A moment bootstrap for the t–J model on the rectangular lattice at n = 2/3

Spin-½ electrons move on an infinite two-dimensional lattice, and the operators c are projected so that no site is doubly occupied. The bond vectors, in the lattice basis, are of two types:
  α (chains): (1,0), with t = 1, J = 1
  β (between chains): (0,1), with t = 0.3, J = 0.09
Each site has four bonds.

  H = Σ_bonds [−t T_ij + J(S_i·S_j − (1/4) n_i n_j)],

with T_ij = Σ_σ (c†_iσ c_jσ + h.c.), n_i = n_i↑ + n_i↓ and S_i the spin at i. There are n = 2/3 electrons per site, and e is the ground-state energy per site. Which families of operators raise the lower bound on e most?

Bounds on e are rounded outwards (lower ones down, upper ones up), and a tiny safety margin can shift even round values. Gaps and percentages come from the rounded bounds.

For any operators O_a, the matrix ⟨O_a† O_b⟩ is positive semidefinite. The expectation values (moments) of a ground state averaged over the symmetries of H obey this. So the least energy of all symmetric moments that do, and that have the given density, is a lower bound, which a sum of squares certifies. Sites are named by position, so 10 is the site at (1,0). The equation of motion
  [c↑(11), H] = −[c↑(01) + c↑(21)] − 0.3 [c↑(10) + c↑(12)] − 0.25 [n(01) + n(21)] c↑(11) + 0.5([S(01) + S(21)]·σ c(11))↑ + 0.5 n(11) [c↑(01) + c↑(21)] − (S(11)·σ [c(01) + c(21)])↑ − 0.0225 [n(10) + n(12)] c↑(11) + 0.045([S(10) + S(12)]·σ c(11))↑ + 0.15 n(11) [c↑(10) + c↑(12)] − 0.3(S(11)·σ [c(10) + c(12)])↑
suggests which O to try, with σ the Pauli matrices.

Positive density matrices on single bonds, kept throughout, give e ≥ −1.2301. At that optimum the amplitudes g = ⟨c†_i↑ c_j↑⟩ around a site have Σg² = 4 × 0.1667² ≈ 0.111, within Pauli's limit ⟨n↑⟩(1 − ⟨n↑⟩) = 0.333 × 0.667 ≈ 0.222. Operators are taken from windows: those of radius 0 to 5, counted in bonds, around the site 00 hold 1, 5, 13, 25, 41 and 61 sites. Taking as O every c_i and c†_i in the largest window gives −1.1699. That optimum has Σg² = 2 × 0.167² + 2 × 0.108² ≈ 0.079. The site is empty, spin up or spin down with probabilities 0.333, 0.3335 and 0.3335, and Cauchy–Schwarz limits Σg² to 0.333 × 0.3335 ≈ 0.111. With windows of radius 0, 1, 2, 3 and 5 this bound is −1.2301, −1.2301, −1.1913, −1.1784 and −1.1699.

Upper bounds come from trial states. Uncorrelated sites, filled at random, have energy −109/900. A Fermi sea with one fixed spin direction on each site (a net spin of 0.10 per site) gives e ≤ −0.5701. Separate strips holding 3/4 of the bonds, in matrix-product states of bond dimension 120, give e ≤ −0.8378. A gap is the distance from a lower bound to −0.8378, relative to the energy −109/900 + 0.8378 ≈ 0.7167 gained over the uncorrelated sites.

Each round now tries every remaining family and keeps the best. One-site operators fill the window of radius 3, and the others that of radius 2, which has 16 bonds. Here a pair i, j is a bond; a triple i, j, k is any three connected sites; l is two bonds from i; ñ_i = n_i − 2/3. Adjoints and all spin components are included. The 5-site ρ is the density matrix of the sites 00 01 10 11 20. Each entry is the rise of the rounded lower bound, in percent of the distance 0.3321 from −1.1699 to the upper bound, and 0 stands for anything under 0.05.
family | new moments at first | round 1 | round 2 | round 3
{n_i, S_i, c†_i c_j} | 186 | 32.5 | 0.3 | 0.2
c_i c_j | 44 | 0 | 0 | 0
ñ_i c_j | 170 | 16.0 | 1.3 | 0.8
S_i c_j | 230 | 74.0 | kept | kept
c_i c_j c_k | 501 | 0 | 0 | 0
S_i c_l | 480 | 0 | 3.5 | 2.0
S_i S_l | 136 | 0 | 0 | 0
5-site ρ | 467 | 59.7 | 4.2 | kept
Once S_i c_j is in, the gain from S_i c_l grows from 0% to 3.5%. Most of what 5-site ρ offered in round 1 is also supplied by S_i c_j. Most of what {n_i, S_i, c†_i c_j} offered in round 1 is also supplied by S_i c_j.

In the ladder each row adds to those above it. The last columns are some uncertified means at one optimum. Sums and limits use their unrounded values.
added | moments | largest matrix | seconds for this solve alone | lower bound | gap | T_ij on α | S_i·S_j on α | n_i n_j on α | T_ij on β | S_i·S_j on β | Σg² | its Cauchy–Schwarz limit
bonds only | 7 | 2 | <0.1 | −1.2301 | 55% | 0.667 | −0.250 | 0.333 | 0.667 | −0.250 | 0.111 | 0.111
c_i | 70 | 61 | <0.1 | −1.1699 | 46% | 0.667 | −0.250 | 0.333 | 0.431 | −0.338 | 0.079 | 0.111
S_i c_j | 300 | 93 | 0.3 | −0.9240 | 12% | 0.543 | −0.217 | 0.377 | 0.170 | −0.069 | 0.040 | 0.111
5-site ρ | 732 | 93 | 0.7 | −0.9101 | 10% | 0.549 | −0.196 | 0.364 | 0.206 | −0.036 | 0.043 | 0.111
S_i c_l | 1406 | 145 | 3 | −0.9034 | 9.2% | 0.541 | −0.196 | 0.374 | 0.204 | −0.023 | 0.042 | 0.111
A spin with four neighbours has Σ_j S_i·S_j ≥ −1.5. In the row 'c_i', a site holds a spin with probability 0.667, which allows −1.001, yet the sum is −1.177. The later rows respect this to 0.01.

From the bound −0.9034 after round 3, leaving out c_i costs 0.0400; S_i c_j costs 0.0306; 5-site ρ costs 0.0091; S_i c_l costs 0.0067.

The gap 0.0656 of the best bound splits among the terms of H by the difference of their uncertified means:
term | coefficient per site | mean in the bound | in the best trial state | part of the gap
T_ij on α bonds | −1 | 0.5405 | 0.5284 | 0.012
S_i·S_j on α bonds | 1 | −0.1964 | −0.1867 | 0.010
n_i n_j on α bonds | −0.25 | 0.3737 | 0.3827 | −0.002
T_ij on β bonds | −0.3 | 0.2039 | 0.0547 | 0.045
S_i·S_j on β bonds | 0.09 | −0.0235 | −0.0073 | 0.001
n_i n_j on β bonds | −0.0225 | 0.4353 | 0.4429 | −0.0002

Result: −0.9034 ≤ e ≤ −0.8378, a gap of 9.2%. The best mean-field energy found, −0.5701, is too high by 0.2677 to 0.3333.